Weighted clusters for the SU(3) Heisenberg model on the deltoidal trihexagonal lattice with the diagonals of its squares, J = (1, 1, 1, 1)

SU(3) spins, each with three colours, sit on the infinite deltoidal trihexagonal lattice with the diagonals of its squares. Its 2D cell has six sites (A, B1 to B3, C1, C2), and B1(−1,1) is B1 shifted by (−1,1) cells. Each cell's 24 bonds form four symmetry classes:
class 1, J₁ = 1: A–B1, A–B1(−1,1), A–B2, A–B2(−1,0), A–B3, A–B3(0,1) (making a connected net)
class 2, J₂ = 1: B1–C1, B1–C2, B2–C1, B2–C2(0,1), B3–C1(−1,0), B3–C2 (making a connected net)
class 3, J₃ = 1: B1–B2, B1–B2(0,−1), B1–B3, B1–B3(1,0), B2–B3(1,0), B2–B3(0,1) (diagonals, making a connected net)
class 4, J₄ = 1: A–C1, A–C1(−1,0), A–C1(−1,1), A–C2, A–C2(0,1), A–C2(−1,1) (diagonals, making a connected net)
H = Σ J Pᵢⱼ counts each bond once. Pᵢⱼ swaps two sites' colours. Bound the ground-state energy per site, e.

Bounds are rounded outwards (lower ones down, upper ones up). Unless stated otherwise, gaps and percentages come from the printed numbers.

Let p₁, p₂, p₃, p₄ be the means of ⟨P⟩ over each class. Then e = p₁ + p₂ + p₃ + p₄. The contents of Young diagrams with at most three rows show 3p₂ + 3p₄ ≥ −2 on a six-arm star (C1, A, B1, B2, A(1,0), B3(1,0), A(1,−1)), 2p₁ + 2p₂ + 4p₃ ≥ −2 on an eight-arm star and 6p₁ + 6p₄ ≥ −2 on a twelve-arm star. Multiplying by 1/6, 0.25 and 1/12 and summing gives e ≥ −1.0000.

Any state bounds e from above. These repeat a unit along the given cell vectors, perhaps with commuting or disjoint gates on top, so that interval arithmetic can evaluate them on the infinite lattice.
optimized unit | repeated by | e ≤
18 unentangled spins | (1,1) (1,−2) | 0.4012
two 9-site clusters | (1,0) (1,−3) | −0.1214
two 9-site clusters joined by six 3-site gates | (1,0) (1,−3) | −0.1274

For Anderson's cluster bound, spread one cell's total couplings, 6 for p₁, 6 for p₂, 6 for p₃ and 6 for p₄, over the matching terms in a cluster, to make an operator W. Averaged over its symmetry copies, ⟨W⟩ = 6e in the ground state, so e ≥ λ/6 for its lowest eigenvalue λ. The weights can be tuned, and other terms added with weights that cancel over equivalent places, since neither changes that average. These are five of 38 clusters tried with tuned weights, each the best trade-off of bound and simplicity in its size range, except IV, picked as a weaker contrast:
I, C1 with five of its six neighbours: C1, B1, B2, B3(1,0), A, A(1,−1)
II, a tetrahedron with four of its twelve neighbours: B1, B2, C1, B3(1,0), A(1,0), A(1,−1), B1(1,0), B2(1,−1)
III, B1 with its eight neighbours: B1, C1, C2, A, A(1,−1), B2, B3, B2(0,−1), B3(1,0)
IV, a class-3 triangle with six of its 13 neighbours: B1, B2, B3(1,0), A, A(1,0), A(1,−1), C2, C2(1,0), C2(0,1)
V, B1 with its eight neighbours and two further sites: B1, A, A(1,−1), C1, C2, B2(0,−1), B3(1,0), B2, B3, C1(0,−1), C2(1,0)

The table has certified lower bounds on e, with the number of free weights in brackets. The gap is from a row's best bound to the best trial state's energy, relative to 1.4607, that state's depth below the infinite-temperature energy 4/3.
cluster | sites | bonds by class | equal weights | tuned weights | added pair terms | added three-site terms | gap | seconds
I | 6 | 4+3+3+2 | −1.6080 | −1.3442 (3) | none free | −1.3334 (6) | 83% | 0.3
II | 8 | 6+3+6+2 | −1.3410 | −1.0124 (6) | −0.9772 (7) | −0.9215 (17) | 54% | 0.8
III | 9 | 6+6+6+4 | −1.1681 | −0.7789 (3) | none free | −0.7472 (6) | 42% | 0.8
IV | 9 | 6+3+3+6 | −1.5911 | none free | none free | none free | 100% | 0.1
V | 11 | 6+8+6+6 | −1.0019 | −0.6975 (10) | −0.6575 (16) | not run | 36% | 11
On V, tuned weights close 35% of the gap from −1.0019 and added pair terms 4.6%. The 8 sites of II beat the 9 of IV by 0.6696.

Number the sites of V from 1 to 11. Each row's terms share its weight evenly.
for | terms | equal weight | mean in a ground state of that W | tuned weight
p₁ | 1–2 | 1 | −0.156 | 1.436
p₁ | 1–3 | 1 | −0.038 | 2.259
p₁ | 2–8, 2–9 | 2 | −0.431 | 0.533
p₁ | 3–6, 3–7 | 2 | −0.408 | 1.772
p₂ | 1–4, 1–5 | 1.5 | 0.822 | 3.333
p₂ | 4–7, 5–6 | 1.5 | −0.249 | 1.479
p₂ | 4–8, 5–9 | 1.5 | −0.460 | 1.059
p₂ | 6–10, 7–11 | 1.5 | −0.324 | 0.129
p₃ | 1–6, 1–7 | 2 | −0.317 | 3.044
p₃ | 1–8, 1–9 | 2 | −0.387 | 2.579
p₃ | 6–9, 7–8 | 2 | −0.432 | 0.377
p₄ | 2–4, 2–5 | 2 | −0.366 | 1.32
p₄ | 3–4, 3–5 | 2 | −0.162 | 2.905
p₄ | 3–10, 3–11 | 2 | −0.248 | 1.775
Equal weights let p₂ be −0.460 on 4–8 but 0.822 on the equivalent 1–4. Tuning gives these two terms the weights 0.53 and 1.7, and both means become −0.142 in a mixture of the tuned W's lowest states. For the Young diagrams [4,4,3], [5,3,3], [5,4,2], [6,3,2], [7,2,2], W's lowest levels are −4.1847, −4.1844, −4.1774, −4.1335, −3.7988, and no other sector goes below the least of them. With these rounded weights, interval Cholesky factorization proves W ≥ −4.1849, so e ≥ −0.6975.

That optimum still tells apart operators that the lattice makes equivalent. Added terms equalize the sets (a), (b) and (c) in turn, each the best of up to four tried, using five of the six further free weights.
set | added terms | mean just before its turn | weight
(a) | P on 1–10, 1–11 | 0.736 | 0.585
(a) | P on 4–6, 5–7 | 0.420 | 0.108
(a) | P on 4–9, 5–8 | 0.253 | −0.265
(a) | P on 8–11, 9–10 | −0.215 | −0.428
(b) | P on 2–6, 2–7 | 0.621 | 0.126
(b) | P on 3–8, 3–9 | 0.549 | −0.126
(c) | P on 4–5 | 0.547 | 0.055
(c) | P on 4–11, 5–10 | 0.433 | −0.055
The 14 earlier weights are now 1.338, 2.285, 0.522, 1.855, 3.14, 1.314, 1.22, 0.326, 2.996, 2.396, 0.608, 1.11, 2.952, 1.938. With this rounding, W ≥ −3.9452, so e ≥ −0.6576, a gain of 0.0399. With unrounded weights, the three steps bring 96.4%, 2.3% and 1.3% of the gain. The table's −0.6575 comes from a separate certificate, with all 16 free weights tuned to seven decimals.

The best lower bound is the table's entry for V with added pair terms, whose certificate isn't printed. So −0.6575 ≤ e ≤ −0.1274, which is 0.5286 to 1.0587 below the unentangled state's 0.4012.
uncertified mean | optimum of cluster V | best trial state | difference × coefficient in e
p₁ | −0.0755 | 0.1684 | 0.2439
p₂ | −0.1539 | −0.3073 | −0.1534
p₃ | −0.1283 | 0.0270 | 0.1553
p₄ | −0.2997 | −0.0156 | 0.2841
The last column adds up to 0.5299, which differs from cluster V's gap of 0.5301 owing to rounding.

Retuning cluster III, without added terms, at other values of J₂ gives these bounds, beside its uncertified means:
J₂ | e ≥ | p₁ | p₂ | p₃ | p₄
0.25 | −0.8602 | −0.18 | 0.33 | −0.32 | −0.44
0.5 | −0.8063 | −0.17 | 0.15 | −0.26 | −0.45
0.75 | −0.7811 | −0.21 | 0.06 | −0.16 | −0.45
1.25 | −0.8210 | −0.17 | −0.21 | −0.02 | −0.36
1.5 | −0.8843 | −0.16 | −0.29 | 0.03 | −0.32
2 | −1.0638 | −0.05 | −0.43 | 0.07 | −0.23
Used as a trial state at another J₂, the original ground state has energy e + (p₂)(J₂ − 1), which can't be below that row's bound. Since e ≤ −0.1274, J₂ = 2 gives p₂ ≥ (−1.0638 + 0.1274)/1 ≥ −0.937 and J₂ = 0.25 gives p₂ ≤ (−0.8602 + 0.1274)/(−0.75) ≤ 0.978.